Is there a gap in a four-state chain with the moves 10 ↔ 32 and 13 ↔ 31?

Each site of an infinite chain has the states |0⟩, |1⟩, |2⟩, |3⟩, and H = Σhᵢ, where hᵢ acts on 2 consecutive sites as P₁ + P₂ + P₃, with orthogonal projectors on
P₁: 3|10⟩ + |32⟩
P₂: 3|13⟩ − 2|31⟩
P₃: |12⟩
Bound Δ, the infimum of the positive spectrum over all finite defects and domain walls between zero-energy states.

All bounds are rounded outwards (lower ones down, upper ones up). The percentage after “at least” comes from the printed bounds, and is rounded down.

The moves conserve the counts N(1) + N(2) and N(1) + N(3). Up to period 3, the repeating patterns on which no term acts are 0, 1, 2, 3, 02, 03, 002, 003, 022, 023 and 033.

Upper bounds. H maps a finite defect in such patterns only to other shapes and positions of it, and any positive level among these is at least Δ (z is the Bloch phase per step, tried at ±1). A search of hundreds of defects for low levels gave these examples:
- …111 2121 000… and …111 21232 000… form a closed class, which stays in place. On it 10H = [[29,3], [3,21]]. Here the lowest level is 2.
- …111 222… cannot move. On it H = 1.
- …111 3 111… only hops, in steps of 1. On it 13H = 13 − 6z − 6z⁻¹. At z = 1 this is 1/13.

On 3 sites, h₁+h₂ splits the strings on which it acts into connected classes:
010 032 (and 7 more with this spectrum): [[9,3], [3,1]]/10, eigenvalues 0, 1
012 (and 6 more with this spectrum): 1
110 132 312: [[117,39,0], [39,103,−60], [0,−60,170]]/130, characteristic polynomial (x − 1)(130x² − 260x + 81), eigenvalues 0.386, 1, 1.61
113 131 311 (and 1 more with this spectrum): [[9,−6,0], [−6,13,−6], [0,−6,4]]/13, eigenvalues 0, 7/13, 19/13
130 310 332: [[90,−60,0], [−60,157,39], [0,39,13]]/130, characteristic polynomial x(65x² − 130x + 47), eigenvalues 0, (65 − 3√130)/65, (65 + 3√130)/65

Lower bounds. Let εₘ be the least nonzero level of m consecutive terms with open ends. Terms more than 1 apart commute, so their products are ≥ 0, and ‖h‖ ≤ 1. Squaring the block and adding its translates, as Knabe did, then gives Δ ≥ (mεₘ − 1)/(m − 1), which no length below makes positive. Gosset and Mozgunov's weights j(m + 1 − j) on the terms give (35/32)(ε₅ − 1/7) at m = 5. A semidefinite program also finds a γ for which H² − γH splits into positive m-term pieces and positive distant products, so Δ ≥ γ.
m | largest matrix | εₘ ≥ | in the class of | Gosset–Mozgunov | unknowns in the program | γ | seconds
2 | 3 | 0.3860 | 110 | none | 3 | 0.0769230 | 0.03
3 | 6 | 0.2366 | 1130 | none | – | not run | 0.01
4 | 10 | 0.1768 | 11330 | none | – | not run | 0.04
5 | 20 | 0.1464 | 113330 | 0.00387 | – | not run | 0.1

A short certificate, checked exactly, is M = {h₁,h₂} + ΣᵢΣ_P aᵢ(P) Pᵢ ≥ 0, where h = ΣP:
projector | a₁, a₂ | 1 − Σa
P₁ | 1/4, 35/52 | 1/13
P₂ | 6/13, 6/13 | 1/13
P₃ | 0, 12/13 | 1/13
The anticommutators have total weight 1 at distance 1, as in H², and farther terms commute and have products ≥ 0. So the translates of M add up to at most H² − (1/13)H, and Δ ≥ 1/13. On each class of connected states on which a term acts, M is
010 032 (and 1 more with this spectrum): [[63,21], [21,7]]/104, eigenvalues 0, 35/52
012 (and 2 more with this spectrum): 12/13
013 031 (and 1 more with this spectrum): [[54,−36], [−36,24]]/169, eigenvalues 0, 6/13
100 320 (and 3 more with this spectrum): [[9,3], [3,1]]/40, eigenvalues 0, 1/4
110 132 312: [[4095,2769,−936], [2769,3551,−4872], [−936,−4872,11360]]/6760, eigenvalues 0.00657, 0.715, 2.09
113 131 311 (and 1 more with this spectrum): [[54,−90,36], [−90,150,−60], [36,−60,24]]/169, eigenvalues 0 (×2), 228/169
120 (and 3 more with this spectrum): 0
130 310 332: [[2160,−4248,−936], [−4248,8799,1989], [−936,1989,455]]/6760, eigenvalues 0, 0.0146, 1.67

The certificate meets the last defect's level, so Δ = 1/13 exactly. The level ε₅ exceeds Δ by at least 90%.